Entropy of the five-colouring problem on the cubic lattice with axial second neighbours

The infinite cubic lattice with axial second neighbours has a site at each integer (x,y,z). Bonds join sites that differ by (1,0,0), (0,1,0), (0,0,1) or (2,0,0). Each site has one of the colours a, b, c, d, e, and δᵢⱼ is 1 for equal colours and 0 otherwise. The Boltzmann weight has a factor (1 − δᵢⱼ) for each bond. Z sums these weights on a box of N sites with free boundaries. Bound p = lim (ln Z)/N, the entropy per site.

Bounds are rounded outwards (lower ones down, upper ones up), and the gaps between them come from the printed numbers.

Label sublattices by x + y + z mod 3, and give the states a, b, c, d, e independent probabilities (1/2, 1/2, 0, 0, 0) on sublattice 0; (0, 0, 0, 1/2, 1/2) on sublattice 1; (0, 0, 1, 0, 0) on sublattice 2, which breaks no exclusion. No state has an entropy above p, so p ≥ 0.4620.

Order the sites by z, then y, then x, and write the weight as a product of one factor W per site, which depends on that site and on a few earlier ones, its shield. Summing over the last site turns its W into a number R(shield), and so on backwards, so each site multiplies Z by between min R and max R. Moving a positive factor from some sites in one W to their translates in another leaves p unchanged, and can make R more even. Site 0 is the origin, and its shield is the first k of 1, 2, … = (−1,0,0), (−2,0,0), (0,−1,0), (0,0,−1), (2,−1,0), (1,−1,0), (2,0,−1), (1,0,−1), (0,1,−1), (1,1,−1). Shield states are listed up to permuting the colours. States that break an exclusion within the shield cannot occur, and are left out.

With nothing moved, only the sites that interact with site 0 matter.
With the exclusion already obeyed on 1–2, W = (1 − δ₀₁)(1 − δ₀₂)(1 − δ₀₃)(1 − δ₀₄), so R(abaa) = R(abab) = R(abba) = R(abbb) = 3, R(abcd) = 1, and otherwise R = 2.
Hence 1 ≤ e^p ≤ 3, and 0.000 ≤ p ≤ 1.099.

At k = 6, move factors from 1,3 to 0,6 and 2,3 to 0,5.
With the exclusion already obeyed on 1–2, 3–5, 3–6 and 5–6, W = (1 − δ₀₁)(1 − δ₀₂)(1 − δ₀₃)(1 − δ₀₄) · (4/3)^(δ₀₅ + δ₀₆ − δ₁₃ − δ₂₃). The 59 sums run from R(abcdab) = 1 to R(abaacd) = 2 + 3/4 = 11/4.
Hence 1 ≤ e^p ≤ 11/4, and 0.000 ≤ p ≤ 1.012.

Next, arbitrary moved factors are optimized for each side separately, the lower one by a local search. The upper bound is then the Markov entropy decomposition, which replaces the entropy per site by that of a site given its shield. Gaps are relative to Δ ≈ 0.667, the midpoint of the best bounds.
k | shield states | p ≥ | p ≤ | gap/Δ | time
4 | 10 | 0.000 | 1.099 | 165% | 0.05 s
5 | 27 | 0.000 | 1.099 | 165% | 0.05 s
6 | 59 | 0.000 | 0.953 | 143% | 0.06 s
7 | 218 | 0.000 | 0.953 | 143% | 0.08 s
8 | 618 | 0.000 | 0.953 | 143% | 0.1 s
9 | 2,436 | 0.000 | 0.875 | 131% | 0.3 s
10 | 7,854 | 0.000 | 0.871 | 131% | 2 s

The local search found no better lower bound with the larger shields, to the digits shown. No lower bound in the table beats the product state's, so the result is 0.4620 ≤ p ≤ 0.871. The Bethe approximation, 0.7169, is not excluded by the bounds. At k = 7, the upper bound is 1.099 with nothing moved, no better with one-site factors, 0.963 with pairs, no better with triples and 0.953 with four-site factors, as with all factors.